A local average in the hard-core lattice gas on a three-dimensional net with coordination 6

The infinite net has sites A and B in each cell (x,y,z). The bonds are A–A(1,0,1), A–B, A–B(0,−1,0), A–B(0,0,−1), A–B(0,−1,−1), B–B(1,0,0) and their translates, where a bare letter means cell 0. Each site holds n = 0 or 1 particles. The Boltzmann weight has a factor (1 − nᵢnⱼ) for each bond and (1/2)^nᵢ for each site. Bound ⟨nᵢ⟩ on site A, averaged over the lattice's symmetries, in any periodic Gibbs state.

Bounds are rounded outwards (lower ones down, upper ones up), and the gaps between them come from the printed numbers.

Averaging over lattice symmetries keeps a state Gibbs. In a Gibbs state any finite set of free sites has Boltzmann probabilities given its boundary (the Dobrushin–Lanford–Ruelle equations), but the boundary's distribution is unknown. So any quantity's average lies between its least and greatest conditional mean, and terms that average to zero by symmetry may be added to it first. The tables give these conditional means, with one boundary state for each distinct row of means, and in each ⟨X⟩ is the wanted average. Boundary states that break an exclusion, or leave the free sites no allowed state, cannot occur and are left out.

Let site 0 = A be free, with the boundary 1 = A(1,0,1), 2 = A(−1,0,−1), 3 = B, 4 = B(0,−1,0), 5 = B(0,0,−1), 6 = B(0,−1,−1). Take X = n₀ and Y = (n₁ + n₂ + n₃ + n₄ + n₅ + n₆)/6. By symmetry ⟨X⟩ = ⟨Y⟩.
boundary | odds 0:1 | X | Y | X − (2/3)(X − Y) | X − (1/4)(X − Y)
000000 | 2:1 | 1/3 | 0 | 1/9 | 1/4
000001 | 1:0 | 0 | 1/6 | 1/9 | 0.042
000011 | 1:0 | 0 | 1/3 | 0.222 | 0.083
000111 | 1:0 | 0 | 1/2 | 0.333 | 0.125
001111 | 1:0 | 0 | 2/3 | 0.444 | 0.167
011111 | 1:0 | 0 | 5/6 | 0.556 | 0.208
111111 | 1:0 | 0 | 1 | 0.667 | 1/4
X − (2/3)(X − Y) is least at 000000 and 000001, so ⟨X⟩ ≥ 1/9. X − (1/4)(X − Y) is greatest at 000000 and 111111, so ⟨X⟩ ≤ 1/4.

Using every such identity gives a linear program for the boundary states' probabilities. Each row below adds one set of free sites, which replaces any that it contains. Gaps are relative to |⟨nᵢ⟩|, which is 0.148 at the Monte Carlo estimate.
region added | unknowns | ⟨nᵢ⟩ ≥ | ⟨nᵢ⟩ ≤ | gap | time
each single site | 24 | 0.111 | 0.250 | 94% | <0.01 s
A, A(1,0,1) | 164 | 0.111 | 0.196 | 57% | 0.02 s
B(0,−1,−1), A | 386 | 0.111 | 0.175 | 43% | 0.09 s
B(0,−1,0), A, A(0,0,1) | 1,496 | 0.119 | 0.175 | 38% | 2 s

In row 3, the range is [0.000, 0.251] from one region and its own symmetries alone, [0.111, 0.215] with identities between single sites and [0.111, 0.183] with those between pairs. The largest shifts, in total variation, that each neighbour alone can cause in a site's distribution sum to as much as 6×1/3 = 2.00, so Dobrushin's criterion does not apply. With the weight (1/2)^(nᵢ) changed to w^(nᵢ), row 3 gives [0.083, 0.101] at w = 1/5, [0.099, 0.138] at w = 1/3, [0.117, 0.205] at w = 2/3 and [0.121, 0.226] at w = 4/5.